Two-sided Dirac bounds for a quark with scalar confinement

In the continuum in two dimensions (ħ = c = 1, unit mass), the radial Dirac equations are G′ + κG/r = (1 + S + E − V)F and F′ − κF/r = (1 + S − E + V)G, with V = 0 and S = 2r. Bound the lowest level above −1 for κ = −1/2, κ = −3/2 and κ = 1/2. Errors are relative to E.

Bounds are rounded outwards (lower ones down, upper ones up). Errors come from the printed numbers.

Eliminating F shows that Q = ∫[(G′ + κG/r)²/(1 + S + E − V) + (1 + S − E + V)G²] dr vanishes on an eigenfunction. Its denominator is positive for E > −1, as V ≤ S. Completing the square with any guess y(r) for −F/G gives Q ≥ ∫(1 + y²)(L − E)G² dr, where L = V + ((1 + S)(1 − y²) + y′ − 2κy/r)/(1 + y²). So E ≥ inf L. Since Q falls as E rises, any G with Q < 0 at a trial energy puts a level below it (Talman's minimax). Averages are taken in G². From a simple start, and with coefficients from convex optimization, each step adds the term that does best and can be rounded and proved in interval arithmetic, with near ties going to the shorter formula. A few of the others, picked by rank, are compared with it, using unrounded and uncertified optima. The tables give L at a few radii, the lower bound's error, and the time to round and prove it. Errors are measured from the middle of a validated node count's interval.

Take κ = −1/2.
1. With y = 0.3, L = V + (0.91(1 + S) + 0.3/r)/1.09 ≥ 2.19, tightest at r ≈ 0.41.
2. Adding r e^(−0.5r) removes 97% of the error. That gain would be 99% as large with e^(−r) and 47% with r/(0.2 + r). With y = 0.02 + 0.68r e^(−0.5r), y′ + y/r = 0.02/r + 0.34(4 − r)e^(−0.5r) and L ≥ 2.586, tightest at r ≈ 0.23 and 0.83.
3. Adding r/√(1 + r²) removes 68% of the error. That gain would be 77% as large with r/(1 + r) and 27% with r/(0.0004 + r²). The constant drops out. With y = 1.3r e^(−0.5r) − 0.501r/√(1 + r²), y′ + y/r = 0.65(4 − r)e^(−0.5r) − 0.501(2 + r²)/(1 + r²)^(3/2) and L ≥ 2.5955, tightest at r ≈ 0.28 and 0.94.
A node count gives 2.600063 < E < 2.600064.
step | L(0.06) | L(0.26) | L(0.54) | L(0.89) | L(1) | error | time
1 | 5.52 | 2.33 | 2.25 | 2.63 | 2.78 | 16% | 10 ms
2 | 2.740 | 2.587 | 2.594 | 2.587 | 2.593 | 0.54% | 60 ms
3 | 2.5991 | 2.5956 | 2.5996 | 2.5959 | 2.5962 | 0.18% | 0.1 s
G = √r e^(−1.6r) has ⟨V + S⟩ = 5/4 ≈ 1.2500 and ⟨1.6²/(3.78 + S − V)⟩ ≈ 0.5226, whose sum is below 1.78, so E ≤ 2.78 (6.9%). G = √r e^(−5.48√(r² + 4)) has ⟨V + S⟩ ≈ 1.1133766 and ⟨(5.48r/√(4 + r²))²/(3.60038 + S − V)⟩ ≈ 0.4869990, whose sum is below 1.60038, so E ≤ 2.60038 (0.012%). The Schrödinger equation gives about 3.189, rest mass included, which these bounds exclude even without the node count.

Take κ = −3/2.
1. With y = 0.34, L = V + (0.8844(1 + S) + 1.02/r)/1.1156 ≥ 3.2, tightest at r ≈ 0.76.
2. Adding r/(4 + r²) removes 92% of the error. That gain would be 99% as large with r/√(4 + r²). With y = 0.04 + 1.63r/(4 + r²), y′ + 3y/r = 0.12/r + 3.26(8 + r²)/(4 + r²)² and L ≥ 3.431, tightest at r ≈ 0.98.
3. Adding r/(2 + r) removes 82% of the error. That gain would be 72% as large with e^(−0.5r). With y = 0.025 + 0.3r/(4 + r²) + 0.8696r/(2 + r), y′ + 3y/r = 0.075/r + 0.6(8 + r²)/(4 + r²)² + 0.8696(8 + 3r)/(2 + r)² and L ≥ 3.4467, tightest at r ≈ 0.54 and 1.2.
A node count gives 3.450184 < E < 3.450185.
step | L(0.3) | L(0.54) | L(0.85) | L(1.2) | L(2) | error | time
1 | 4.32 | 3.34 | 3.22 | 3.46 | 4.42 | 7.3% | 10 ms
2 | 3.448 | 3.438 | 3.434 | 3.447 | 3.891 | 0.56% | 0.1 s
3 | 3.4726 | 3.4468 | 3.4485 | 3.4468 | 3.4843 | 0.10% | 0.2 s
G = r^(3/2) e^(−2.2r) has ⟨V + S⟩ = 20/11 ≈ 1.8182 and ⟨2.2²/(4.59 + S − V)⟩ ≈ 0.7694, whose sum is below 2.59, so E ≤ 3.59 (4.1%). G = r^(3/2) e^(−1.21r²) has ⟨V + S⟩ = 15√2 √π/22 ≈ 1.7090647 and ⟨(2.42r)²/(4.45052 + S − V)⟩ ≈ 0.7414543, whose sum is below 2.45052, so E ≤ 3.45052 (0.0097%).

Take κ = 1/2.
1. With y = −0.456/r + 0.47, y′ − y/r = 0.912/r² − 0.47/r and L ≥ 3.37, tightest at r ≈ 0 and 0.80.
2. Adding e^(−r) removes 98% of the error. That gain would be 99.6% as large with r/(1 + r). With y = −0.435/r + 0.674 − 0.54e^(−r), y′ − y/r = 0.87/r² − 0.674/r + 0.54(1 + r)e^(−r)/r and L ≥ 3.5824, tightest at r ≈ 0.38 and 1.0.
3. Adding r/(4 + r²) removes 81% of the error. That gain would be 81% as large with r e^(−0.5r). With y = −0.4325/r + 0.89 − 0.77726e^(−r) − 0.6458r/(4 + r²), y′ − y/r = 0.865/r² − 0.89/r + 0.77726(1 + r)e^(−r)/r + 1.2916r²/(4 + r²)² and L ≥ 3.58656, tightest at r ≈ 0.36, 0.91 and 2.0.
A node count gives 3.587553 < E < 3.587554.
step | L(0.1) | L(0.45) | L(0.81) | L(1.2) | L(2) | error | time
1 | 3.81 | 3.70 | 3.38 | 3.59 | 4.44 | 6.1% | 90 ms
2 | 3.5991 | 3.5832 | 3.5846 | 3.5859 | 3.710 | 0.14% | 0.2 s
3 | 3.6051 | 3.58703 | 3.58671 | 3.58746 | 3.58663 | 0.028% | 0.3 s
G = r^(3/2) e^(−2.2r) has ⟨V + S⟩ = 20/11 ≈ 1.8182 and ⟨(2/r − 2.2)²/(4.74 + S − V)⟩ ≈ 0.9157, whose sum is below 2.74, so E ≤ 3.74 (4.2%). G = r^(3/2) e^(−1.13r²) has ⟨V + S⟩ = 15√226 √π/226 ≈ 1.7685281 and ⟨(2/r − 2.26r)²/(4.58777 + S − V)⟩ ≈ 0.8192388, whose sum is below 2.58777, so E ≤ 3.58777 (0.0060%).

Without the node counts, the best bounds above put E(−3/2) − E(−1/2) between 0.8463 and 0.8551, and E(1/2) − E(−3/2) between 0.1360 and 0.1411, which fixes the sign of this spin–orbit splitting.